Delsarte–Yudin bounds for 49 pure states on ℂP² with the Gaussian core exp(−8r²)

N = 49 pure states of a system with 3 levels act as classical particles. Unit vectors x and y have the distance r = √(1 − |⟨x,y⟩|²). The energy E sums exp(−8r²) over all 1176 pairs, and E₀ is its minimum.

Bounds are rounded outwards (lower ones down, upper ones up). Gaps come from the printed bounds.

With t = |⟨x,y⟩|², a pair has f(t) = exp(8t − 8). The zonal polynomials of ℂP² are P₁ = (3t − 1)/2, P₂ = (10t² − 8t + 1)/3, P₃ = (35t³ − 45t² + 15t − 1)/4, P₄ = (126t⁴ − 224t³ + 126t² − 24t + 1)/5, P₅ = (462t⁵ − 1050t⁴ + 840t³ − 280t² + 35t − 1)/6, … By the addition theorem, each structure factor S_k = 1 + (2/49) Σ_pairs P_k(t) is a sum of squares. For h = Σ c_k P_k,
E = 1200.5 c₀ − 24.5 h(1) + Σ_pairs (f − h) + 24.5 Σ_(k≥1) c_k S_k,
so E₀ ≥ 1200.5 c₀ − 24.5 h(1) if h ≤ f and c₁, c₂, … ≥ 0.

Where should h touch f? The uniform moments are ⟨t^j⟩ = 1/3, 1/6, 1/10, 1/15, 1/21, … If S₁ to S_m vanished, a particle's 48 partners would have Σ t^j = 49⟨t^j⟩ − 1 = 46/3, 43/6, 39/10, 34/15, 4/3, … up to j = m. Rule m, the Gauss or Radau quadrature for these sums, puts w partners at each root t of a polynomial. As f's derivatives are nonnegative, its Hermite interpolant there is an h ≤ f. Each has c_k ≥ 0, and proves E₀ ≥ 24.5 Σ w f. The last column is the rule's own 1 + Σ w P_(m+1)(t), which no real configuration can make negative. All entries are calculated from the unrounded t and w.
m | polynomial | t (w) | f(t) | lower bound | S_(m+1)
1 | 72t − 23 | 0.319 (48) | 0.004320 | 5.0 | −7.6
2 | t(92t − 43) | 0 (15.19), 0.467 (32.81) | 0.0003355, 0.01411 | 11.46 | −4.8
3 | 400t² − 284t + 31 | 0.135 (27.87), 0.575 (20.13) | 0.0009856, 0.03345 | 17.16 | −1.3
4 | t(155t² − 125t + 19) | 0 (5.59), 0.203 (25.63), 0.603 (16.79) | 0.0003355, 0.001705, 0.04184 | 18.321 | 1.3
At m = 5, 455t³ − 225t² − 45t + 11 has a root outside (0, 1). Rule 4 has S₆ = 3.7, S₇ = −1.4, S₈ = 1.2, S₉ = 1.2, S₁₀ = 1.4.

For an explicit h of degree 4, round the nodes to 0, 0.2, 0.2, 0.6, 0.6 (doubled where h is tangent). Calculated unrounded and shown to 6 decimals, f's divided differences are
order 0: 0.000335, 0.001662, 0.001662, 0.040762, 0.040762
order 1: 0.00663, 0.013292, 0.097752, 0.326098
order 2: 0.03331, 0.211148, 0.570865
order 3: 0.296397, 0.899293
order 4: 1.004827
h = 0.000335 + 0.00663t + 0.03331t(t − 0.2) + 0.296397t(t − 0.2)² + 1.004827t(t − 0.2)²(t − 0.6)
= 0.000335 − 0.012291t + 0.196103t² − 0.70843t³ + 1.004827t⁴
= 0.025068 + 0.119255 P₁ + 0.173155 P₂ + 0.123192 P₃ + 0.039874 P₄.
Here f − h = t(t − 0.2)²(t − 0.6)² f⁽⁵⁾(ξ)/120 ≥ 0, h(1) = 0.48054 and E₀ ≥ 18.32.

Rule 4 violates S₇ ≥ 0. Linear programs go further, with h ≤ f proved in interval arithmetic.
degree | k > 4 held at S_k ≈ 0 | nearest shells t (w) with w ≥ 0.01, uncertified | lower bound | next S_k ≤ −0.002 (k ≤ 18) | seconds
7 | 7 | 0.033 (8.78), 0.225 (22.93), 0.607 (16.28) | 18.407 | S₈ = −0.24 | 0.05
8 | 7, 8 | 0.065 (7.94), 0.233 (21.39), 0.608 (16.16) | 18.422 | – | 0.06

The best of 1000 numerical descents has, numerically, 49 inequivalent sites, with t from 0.001 to 0.689. Its verified energy gives 18.422 ≤ E₀ ≤ 18.765. Random positions average 36.64, so the correlation energy (the amount that the upper bound saves) is 17.88. Relative to the correlation energy, the gap is 77% at degree 1, 41% at 2, 9.0% at 3, 2.5% at 4, 2.0% at 7 and 1.9% at 8.

Of the remaining gap of 0.343, Σ (f − h) supplies 54.5% (all shares are uncertified, and from unrounded values). Here the trial's pairs are assigned to the relaxed optimum's nearest shell in t:
r | partners, relaxed | partners, trial | share of gap
0.626 | 16.2 | 16.69 | 46.0%
0.876 | 21.4 | 18.04 | 7.9%
0.967 | 7.94 | 10.78 | 0.5%
1.000 | 2.51 | 2.49 | 0.1%
The S_k supply 45.5%. Forbidding P_k at degree 8 adds the last column to the relative gap. A 0 means zero within the solvers' tolerance.
k | c_k | relaxed S_k | trial S_k | share of gap | loss
1 | 0.120 | 0 | 0.00013 | 0.1% | 98%
2 | 0.175 | 0 | 0.0016 | 2.0% | 67%
3 | 0.125 | 0 | 0.0032 | 2.9% | 37%
4 | 0.0415 | 0 | 0.027 | 8.0% | 5.4%
5 | 0 | 1.5 | 2.0 | 0% | 0
6 | 0 | 2.7 | 1.7 | 0% | 0
7 | 0.00553 | 0 | 0.52 | 20.5% | 0.57%
8 | 0.00282 | 0 | 0.59 | 12.0% | 0.084%

No slack term can exceed the gap, so a ground state has every r ≥ 0.18 (by interval bounds on the last f − h; the trial's least is 0.558) and S₁ ≤ 0.343/(24.5c₁) ≤ 0.12.